A moment hierarchy for spins 3/2 on a polyhedron of 18 triangles, 3 quadrilaterals and 2 hexagons

All 18 sites have spin s = 3/2. H = Σ J Sᵢ·Sⱼ over 39 bonds:
J = 1 on the path 1–2–…–18, 1–8, 1–9, 2–4, 2–9, 2–10, 3–5, 4–10, 4–18, 5–7, 5–18, 6–8, 7–13, 7–18, 8–13, 9–13, 10–12, 10–17, 11–17, 12–14, 13–15, 15–18, 16–18
It has 6.9×10¹⁰ states and 6 site symmetries. Enclose its ground-state energy E₀.

Bounds are rounded outwards (lower ones down, upper ones up). Gaps and percentages come from the printed bounds.

Luttinger–Tisza. As a matrix, J + diag(μ) ⪰ 0 for μ = 2 on {1,3,6}, 2.5 on {2,4,5,7,8,9}, 3 on {10,13,18}, 1 on {11,14,16} and 4 on {12,15,17}. Then H + ½Σ μSᵢ² is a sum of squares, and E₀ ≥ −½Σ μ s(s+1) = −½(3×2×3.75 + 6×2.5×3.75 + 3×3×3.75 + 3×1×3.75 + 3×4×3.75) ≥ −84.375. With s² instead, unentangled states have ⟨H⟩ ≥ −50.625.

Or split H into solvable pieces and their symmetry images, and add up the minima. S(A) sums the spins on the sites A:
  0.5 S₁₂·S(10,11,13,14) ≥ −0.5×(3/2)×(6 + 1) = −5.25; likewise S₁₅·S(13,14,16,18) and S₁₇·S(10,11,16,18)
  0.5 S₁·S(2,8) ≥ −0.5×(3/2)×(3 + 1) = −3; likewise S₃·S(2,5) and S₆·S(5,8)
  0.25 S(1,2,9)² ≥ 0.25×(1/2)×(3/2) = 0.1875; likewise S(1,8,9)², S(2,3,4)², S(3,4,5)², S(5,6,7)² and S(6,7,8)²
  0.25 S(2,4,10)² ≥ 0.25×(1/2)×(3/2) = 0.1875; likewise S(2,9,10)², S(4,5,18)², S(5,7,18)², S(7,8,13)² and S(8,9,13)²
  0.5 S₄·S(10,18) ≥ −0.5×(3/2)×(3 + 1) = −3; likewise S₇·S(13,18) and S₉·S(10,13)
  0.25 S(10,11,12)² ≥ 0.25×(1/2)×(3/2) = 0.1875 [6 images]
Pairs in several pieces get their full J: 2×0.5 = 1 on 1–2, 1–9, 2–4, 2–10, 4–10, 10–11, 10–12, 11–12 (and pairs equivalent by symmetry). Subtract the squares' s(s+1) terms, 13.5×3.75 = 50.625. So E₀ ≥ −3×5.25 − 3×3 + 6×0.1875 + 6×0.1875 − 3×3 + 6×0.1875 − 50.625 = −81. Luttinger–Tisza's optimum would make 0.5 S₁₂·S(10,11,13,14) ≈ −7.5, below its minimum.

Matrix-product states of spin 2 keeping 10, 30, 100 and 300 multiplets (36 s) certify E₀ ≤ −59.322, −60.372, −60.767 and −60.834. From below, minimize ⟨H⟩ over moments that obey ⟨O†O⟩ ≥ 0 for O in a growing span of operators, and two commutator conditions that any ground state meets. Quadratics are Sᵢ·Sⱼ, Sᵢ×Sⱼ and the symmetric traceless tensors SᵢᵃSⱼᵇ (also with i = j). Gaps are relative to the best trial energy, −60.834:
  the identity and the 18 spins, which is Luttinger–Tisza with the best μ (36 moments, <0.1 s): E₀ ≥ −84.375, gap 39%
  + quadratics on the 39 bonds (510 moments, 0.2 s): E₀ ≥ −63.331, gap 4.1%
  + quadratics on 105 pairs within distance 2 (1823 moments, 5 s): E₀ ≥ −62.177, gap 2.2%
  + quadratics on all 153 pairs (2148 moments, 8 s): E₀ ≥ −61.982, gap 1.9%
  + ⟨[H, Sᵢ·Sⱼ×Sₖ]⟩ = 0 (2148 moments, 10 s): E₀ ≥ −61.933, gap 1.8%
  + ⟨[O†, [H, O]]⟩ ≥ 0 (2148 moments, 26 s): E₀ ≥ −61.814, gap 1.6%
So −3.4342 ≤ E₀/18 ≤ −3.3796. Entanglement gains at least −50.625 + 60.834 = 10.209, and the enclosure's width, 0.98, is 9.6% of that.

The quadratics gain 22.393 in reaching −61.982. That bound falls to −64.323 (10% of the gain lost) without Sᵢ·Sⱼ, falls to −75.418 (60% of the gain lost) without Sᵢ×Sⱼ and falls to −61.987 (under 1% of the gain lost) without the tensors.

Uncertified mean ⟨Sᵢ·Sⱼ⟩ in the last relaxation (trial state in brackets), for 42 of the 153 pairs:
  distance 1: −2.47 (−2.50) on 6 pairs like 1–2, −0.82 (−0.87) on 3 pairs like 1–9, −0.67 (−0.43) on 6 pairs like 2–4, −0.65 (−0.69) on 3 pairs like 2–10, −2.39 (−2.44) on 6 pairs like 4–10, 1.42 (1.89) on 3 pairs like 10–11, −2.20 (−2.30) on 6 pairs like 10–12
  distance 2: 1.97 (2.00) on 3 pairs like 1–3
  distance 3: −1.70 (−1.77) on 3 pairs like 1–5
  distance 4: 0.95 (0.93) on 3 pairs like 1–16
The pieces' gap of 33% arises as the trial state's unrounded correlations give 0.5 S₁₂·S(10,11,13,14) ≈ −4.94 against −5.25, 0.5 S₁·S(2,8) ≈ −2.50 against −3, 0.25 S(1,2,9)² ≈ 0.92 against 0.1875, 0.25 S(2,4,10)² ≈ 1.03 against 0.1875, 0.5 S₄·S(10,18) ≈ −2.44 against −3 and 0.25 S(10,11,12)² ≈ 1.3 against 0.1875.

With ⟨H⟩ at most the trial energy, quadratics and commutators certify that in any ground state ⟨Sᵢ·Sⱼ⟩, averaged over the 3 pairs like 10–11, is in [−0.37, 2.17], which leaves its sign open. Likewise S(S+1) ≤ 22.2, so the total spin is at most 4.